Moment hierarchy for the spin-1 Heisenberg model on a partly diamond-decorated star lattice, J = (1, 1, 1)

Spins 1 sit on the infinite star lattice with each bond of one kind replaced by a bonded pair of sites, each joined to both its ends. Its 2D cell has twelve sites (A1 to A6, B1 to B6), and A5(−1,0) is A5 shifted by (−1,0) cells. Each cell's 21 bonds form three symmetry classes:
class 1, J₁ = 1: A1–A2, A1–A3, A2–A3, A4–A5(−1,0), A4–A6(−1,1), A5–A6(0,1) (original bonds, making triangles)
class 2, J₂ = 1: A1–B5, A1–B6, A2–B1, A2–B2, A3–B3, A3–B4, A4–B3, A4–B4, A5–B1, A5–B2, A6–B5, A6–B6 (making squares)
class 3, J₃ = 1: B1–B2, B3–B4, B5–B6 (making dimers)
H = Σ J Sᵢ·Sⱼ counts each bond once, with ħ = 1. Bound the ground-state energy per site, e.

Bounds and proved ranges are rounded outwards (lower ends down, upper ends up), and a tiny safety margin can shift even round values. Gaps and percentages come from the printed numbers.

Let c₁, c₂, c₃ be the means of ⟨S·S⟩ over each class. Then e = 0.5 c₁ + c₂ + 0.25 c₃. Adding angular momenta shows 2c₁ + 2c₂ ≥ −5 on a four-arm star (A1, A2, A3, B5, B6) and 2c₂ + c₃ ≥ −3 on a triangle (A5, B1, B2). Multiplying by 0.25 and 0.25 and summing gives e ≥ −2.0000.

Any state bounds e from above. These repeat a unit along the given cell vectors, perhaps with commuting or disjoint gates on top, so that interval arithmetic can evaluate them on the infinite lattice.
optimized unit | repeated by | e ≤
twelve unentangled spins | (1,0) (0,1) | −1 + 10⁻⁶
twelve spins with 21 commuting gates exp(−iθSᶻSᶻ), one a bond, in local axes | (1,0) (0,1) | −1.2636
one 8-site and one 4-site cluster | (1,0) (0,1) | −1.3131
one 9-site, one 8-site and one 7-site cluster joined by four 3-site gates | (1,0) (1,−2) | −1.3594

The matrix ⟨P†Q⟩ over any list of operators is positive semidefinite in every state. A ground state averaged over symmetries keeps its energy, so entries can be equated under translations and 24 point operations, and many vanish or coincide by spin symmetries and time reversal. Optimizing over the remaining entries, or moments, is a semidefinite program, whose dual certificate is verified in interval arithmetic. Lists are centred on A1 and B1, with 1 included, and reach is the sum of an operator's sites' distances from the centre, in bonds. For example, with A1, A2, B5 as sites 0 to 2, the matrix's real part, summed over components, includes
P \ Q | S₀ | S₁ | S₂ | iS₀×S₁ | iS₀×S₂
S₀ | 2 | c₁ | c₂ | −c₁ | −c₂
S₁ | c₁ | 2 | ⟨S₁·S₂⟩ | c₁ | 0
S₂ | c₂ | ⟨S₁·S₂⟩ | 2 | 0 | c₂
iS₀×S₁ | −c₁ | c₁ | 0 | 4 − c₁ − ⟨(S₀·S₁)²⟩ | 2⟨S₁·S₂⟩ − Re⟨(S₀·S₁)(S₀·S₂)⟩
iS₀×S₂ | −c₂ | 0 | c₂ | 2⟨S₁·S₂⟩ − Re⟨(S₀·S₁)(S₀·S₂)⟩ | 4 − c₂ − ⟨(S₀·S₂)²⟩

rung | operators added (how many at each centre) | moments | e ≥ | relative gap to −1.3594 | uncertified c₁, c₂, c₃ | seconds
1 | Sᵢ to reach 1 (5+4) | 5 | −2.0001 | 47% | −1.00, −2.00, 1.99 | <0.1
2 | Sᵢ to reach 8 (76+68) | 112 | −2.0001 | 47% | −1.00, −2.00, 1.99 | 0.2
3 | Sᵢ·Sⱼ on bonds to reach 8 (33+31) | 184 | −2.0001 | 47% | −1.00, −2.00, 1.99 | 0.2
4 | Sᵢ×Sⱼ on bonds to reach 12 (63+67) | 458 | −1.4711 | 8.2% | −0.64, −1.21, 0.22 | 0.8
5 | rank-2 SᵢSⱼ on bonds to reach 8 (33+31) | 458 | −1.4711 | 8.2% | −0.64, −1.21, 0.22 | 0.9
6 | products of spins two steps apart to reach 4 (57+51) | 818 | −1.4604 | 7.4% | −0.63, −1.21, 0.25 | 2
7 | three-spin products to reach 4 (68+48) | 1397 | −1.4366 | 5.7% | −0.58, −1.28, 0.51 | 4
8 | Sᵢ·Sⱼ on bonds to reach 16 (119+107); Sᵢ×Sⱼ on bonds to reach 16 (119+107); rank-2 SᵢSⱼ on bonds to reach 16 (119+107); products of spins two steps apart to reach 11 (195+231); three-spin products to reach 10 (184+184) | 4475 | −1.4348 | 5.5% | −0.57, −1.28, 0.51 | 71
Rank 2 is the symmetric traceless part of the tensor product, and pairs two steps apart get all three products. Three-spin products live on connected triples, as Sᵢ(Sⱼ·Sₖ) and Sᵢ·(Sⱼ×Sₖ). The levels of a bond require −c₃ ≥ −1, but rungs 1, 2 and 3 have −1.99, −1.99 and −1.99. Rung 4 has −0.22.

Starting from rung 7's −1.4366, each group of operators is either dropped or extended by one shell, and the extensions' gains were used to choose rung 8:
operators | e ≥ if dropped | next reach (how many) | moments | e ≥ if extended
Sᵢ | −1.4504 | not run | – | –
Sᵢ·Sⱼ on bonds | −1.4422 | 9 (45+39) | 1445 | −1.4365
Sᵢ×Sⱼ on bonds | −1.4619 | 13 (79+83) | 1535 | −1.4360
rank-2 SᵢSⱼ on bonds | −1.4366 | 9 (45+39) | 1445 | −1.4366
products of spins two steps apart | −1.4395 | 5 (57+75) | 1449 | −1.4366
three-spin products | −1.4604 | 5 (76+56) | 1466 | −1.4366
Dropping Sᵢ×Sⱼ on bonds costs most, 0.0253 or 33% of that rung's gap. Of the extensions that were run, that of Sᵢ×Sⱼ on bonds gains most, 0.0006 or 0.78% of that rung's gap.

Rung 8 raises the −2.0000 worked out above to −1.4348, with a separate certificate that isn't printed. So −1.4348 ≤ e ≤ −1.3594, which is 0.3594 to 0.4348 below the unentangled state's −1. Diagonalizing 12 sites with periods (1,0) (0,1) gives an uncertified −1.4333. Minimizing and maximizing a mean under rung 7 and e ≤ −1.3594 bounds it too.
symmetry-averaged mean | rung 8, uncertified | best trial state | proved range
c₁ | −0.574 | −0.475 | −0.781 to −0.248
c₂ | −1.276 | −1.372 | −1.485 to −0.790
c₃ | 0.514 | 1.000 | ≥ −0.814
S·S on A1–A6 (2 steps) | 0.926 | not run | ≥ 0.484
S·S on A1–B1 (2 steps) | 0.372 | not run | 0.132 to 0.520
S·S on A1–A4 (3 steps) | −0.351 | not run | −0.624 to 0.057
S·S on A1–A4(1,0) (4 steps) | 0.151 | not run | not run
S·S on A1–B1(0,−1) (4 steps) | 0.291 | not run | not run

At other values of J₂, rung 7 and a state with commuting gates, its repeating unit and angles chosen afresh for each row, give these bounds, beside the rung's uncertified means:
J₂ | e ≥ | e ≤ | relative gap | c₁ | c₂ | c₃ | S·S on A1–A6
0.25 | −1.0001 | −0.7915 | 26% | −1.00 | 0.00 | −2.00 | 0.00
0.5 | −1.0125 | −0.8434 | 20% | −0.89 | −0.30 | −1.66 | 0.43
0.75 | −1.1634 | −0.9857 | 18% | −0.72 | −0.87 | −0.60 | 0.83
1.25 | −1.7816 | −1.5754 | 13% | −0.50 | −1.42 | 1.00 | 0.96
1.5 | −2.1395 | −1.8895 | 13% | −0.46 | −1.44 | 1.00 | 0.97
2 | −2.8638 | −2.5213 | 14% | −0.40 | −1.46 | 1.00 | 0.98